Proving the ground-state spin of a seven-site cluster with 10 bonds as a hopping varies

The seven sites have one orbital each, and the 10 bonds are 1–2–3–4–5–6, 1–5, 1–6, 2–7, 3–5 and 5–7. The Hamiltonian is H = −t Σ hᵢⱼ + U Σ nᵢ↑nᵢ↓, where hᵢⱼ = Σσ (c†ᵢσ cⱼσ + h.c.) hops along a bond. Here t = 1 and U = 12, so energies are in units of t.

Let H(λ) be this Hamiltonian with the hopping on 5–7 multiplied by λ. E(S) is the finite model's lowest energy with six electrons and total spin S. Which spin is lowest at each point of 1 ≤ λ ≤ 2.4?

Lower bounds are rounded down, intervals where the spin is proved are rounded inwards, and those that contain a crossing outwards. Percentages come from the printed intervals.

Values on a grid prove nothing in between, but each E is a minimum of functions linear in λ, and so is concave. It therefore lies above the chord through any two lower bounds, between their points, and below the straight line ⟨H(λ)⟩ of any one trial state, whose slope is that state's hopping energy on the scaled bonds per unit λ. The lower bounds below come from verified Cholesky factorizations (the numbers of multiplets are 490 for S = 0 and 588 for S = 1; 0.6 s in all), and the lines from the lowest state at each point, rounded upwards.

λ | E(0) ≥ | line above E(0) | E(1) ≥ | line above E(1) | other spins ≥
1 | −4.3773 | −4.1169 − 0.2602λ | −4.2821 | −3.8435 − 0.4384λ | −3.6356
1.5 | −4.5613 | −3.8483 − 0.4752λ | −4.5437 | −3.6323 − 0.6074λ | −3.9145
1.65 | −4.6373 | −3.7491 − 0.5382λ | −4.6385 | −3.5536 − 0.6575λ | −4.0168
1.8 | −4.7227 | −3.6426 − 0.6λ | −4.7409 | −3.4683 − 0.7069λ | −4.1276
2.4 | −5.1530 | −3.1637 − 0.8288λ | −5.2226 | −3.072 − 0.896λ | −4.6515

The lines above E(1) from λ = 1.8 and 2.4 meet at λ ≈ 2.09572, at a height of −4.9498. The nearest rival chord, under E(0), is at −4.9348 there and clears both ends too, so S = 1 on that whole interval. Between λ = 1.5 and 1.65, the chord under E(1) minus the line −3.8483 − 0.4752λ above E(0) goes from 0.0174 to −0.00612, which gives S = 0 from 1.5 up to 1.610. Between λ = 1.65 and 1.5, the chord under E(0) minus the line −3.5536 − 0.6575λ above E(1) goes from 0.001175 to −0.02145, which gives S = 1 from 1.65 down to 1.643. The points were chosen one at a time, each near the middle of a long stretch that was still open. Using every interval's chords and the lines from its two ends, they decide this much:

point added | proved | share of the range left open
1 and 2.4 | S = 0 on (1, 1.23); S = 1 on (2.2, 2.4) | 69%
1.5 | S = 0 on (1, 1.56); S = 1 on (2.11, 2.4) | 39%
1.8 | S = 0 on (1, 1.59); S = 1 on (1.7, 2.4) | 7.9%
1.65 | S = 0 on (1, 1.635); S = 1 on (1.643, 2.4) | 0.57%

The singlet and the triplet cross somewhere in 1.635 ≤ λ ≤ 1.643. At λ = 1.65 their lines' slopes are −0.5382 and −0.6575, so raising λ favours the triplet.